38 particles with the Coulomb repulsion 1/r in a periodic 2D cell

38 identical classical particles lie in a periodic cell of area 38, which is a 1 : √2 rectangle. They and their images interact by v(r) = 1/r, in a uniform neutralizing background. Enclose e₀, the least value of the energy per particle e.

Bounds, including those on the frustration, are rounded outwards (lower ones down, upper ones up) after allowing for numerical error, which can move even a round value. Gaps come from the printed bounds.

The edges are 5.184, 7.331, and the wave exp(2πik·x) with indices (n₁ n₂) has k² = q/53.74, where q = 2n₁² + n₂². Take Ewald's split v = s + w with s = erfc(√π r)/r, and let a hat denote the Fourier transform. Then e = b + ½ Σ s(r) + ½ Σ m ŵ(k). The first sum is over a particle's partners and images, averaged over particles, and the second over k ≠ 0, with m = |Σ exp(2πik·x)|²/1444. The constant is b = [−ŝ(0) − w(0)]/2 = −2. Both sums are nonnegative, so e₀ ≥ −2.0001.

A Bravais lattice fits if its reciprocal basis has integer indices with determinant ±38. The best found are:
basis | q | first three r (partners) | ½ Σ s | ½ Σ m ŵ | e, at most
(5 2) (1 8) | 54, 66 | 1.002 (2), 1.108 (2), 1.125 (2) | 0.021171 | 0.021171 | −1.95765
(2 7) (4 −5) | 57, 57 | 1.03 (4), 1.189 (2), 1.682 (2) | 0.021534 | 0.021534 | −1.95693
(5 −1) (3 7) | 51, 67 | 0.974 (2), 1.117 (2), 1.157 (2) | 0.022811 | 0.022811 | −1.95437
(1 7) (5 −3) | 51, 59 | 0.974 (2), 1.048 (2), 1.28 (2) | 0.024334 | 0.024334 | −1.95133
None of 304 numerical descents beats the first.

Following Delsarte and Yudin, move a function g(x) = Σ g_k cos(2πk·x)/38 from the first sum to the second. Both stay nonnegative if g lies below s summed over images and g_k ≥ −ŵ(k), and the bound rises by [g₀ − g(0)]/2. Linear programs find g, and Taylor bounds on boxes prove the inequality. Gaps are relative to the 0.0424 between b and the upper bound. Unused waves have g_k = 0, so their ½ Σ m ŵ is dropped, which is listed for the best trial on the same scale. The relaxed (dual) optimum can give an unused wave an impossible m ≤ −0.002, and the first with k² < 5.5 is named.
q up to | waves | lower bound | gap | dropped | violated | seconds
18 | 42 | −1.9954 | 89% | 50% | m(3 1) = −0.26 | 0.2
36 | 84 | −1.9839 | 62% | 50% | m(1 6) = −0.33 | 0.4
59 | 136 | −1.9774 | 47% | 22% | m(2 8) = −0.077 | 0.7
118 | 262 | −1.96027 | 6.2% | under 0.1% | m(0 11) = −0.067 | 0.9
179 | 408 | −1.95990 | 5.3% | under 0.1% | m(2 14) = −0.036 | 1.6
268 | 602 | −1.95985 | 5.2% | under 0.1% | m(5 15) = −0.025 | 2.8
So −1.95985 ≤ e₀ ≤ −1.95765.

Some waves of the best certificate, with m averaged over those related by symmetry (uncertified; 0 means zero within the solvers' tolerance):
indices | number | q | k | ŵ | ŵ + g_k | m, relaxed | m, trial
(0 1) | 2 | 1 | 0.136 | 5.37 | 5.39 | 0 | 0
(1 0) | 2 | 2 | 0.193 | 3.26 | 3.28 | 0 | 0
(1 1) | 4 | 3 | 0.236 | 2.34 | 2.36 | 0 | 0
(4 4) | 4 | 48 | 0.945 | 0.0189 | 0.0025 | 0 | 0
(0 7) | 2 | 49 | 0.955 | 0.0175 | 0.0013 | 0 | 0
(5 0) | 2 | 50 | 0.965 | 0.0162 | 0.0012 | 0 | 0
(1 7) | 4 | 51 | 0.974 | 0.0150 | 0.0012 | 0 | 0
(5 1) | 4 | 51 | 0.974 | 0.0150 | 0.00069 | 0 | 0
(3 6) | 4 | 54 | 1.002 | 0.0120 | 0 | 0.0013 | 0
(5 2) | 4 | 54 | 1.002 | 0.0120 | 0 | 0.013 | 0.50
(2 7) | 4 | 57 | 1.030 | 0.00955 | 0 | 0.033 | 0
(4 5) | 4 | 57 | 1.030 | 0.00955 | 0 | 0.29 | 0
(5 3) | 4 | 59 | 1.048 | 0.00823 | 0 | 0.29 | 0
(0 8) | 2 | 64 | 1.091 | 0.00571 | 0 | 0.42 | 0
(1 8) | 4 | 66 | 1.108 | 0.00494 | 0 | 0.25 | 0.50
(5 4) | 4 | 66 | 1.108 | 0.00494 | 0 | 0.36 | 0
(3 7) | 4 | 67 | 1.117 | 0.00459 | 0 | 0.024 | 0
(4 6) | 4 | 68 | 1.125 | 0.00427 | 0 | 0.011 | 0.50
(2 8) | 4 | 72 | 1.157 | 0.00321 | 0.00059 | 0 | 0
(6 0) | 2 | 72 | 1.157 | 0.00321 | 0 | 0.033 | 0
(6 10) | 4 | 172 | 1.789 | 4.09×10⁻⁶ | 0.00014 | 0 | 0.50
Over all waves, and from unrounded values, the trial's ½ Σ (ŵ + g_k) m is 11% of the gap, with 6% from (6 10), and its pairs' s − g is the rest.

The infinite triangular crystal has e = −1.960516. This cell provably frustrates it, by between 0.00066 and 0.0029 per particle.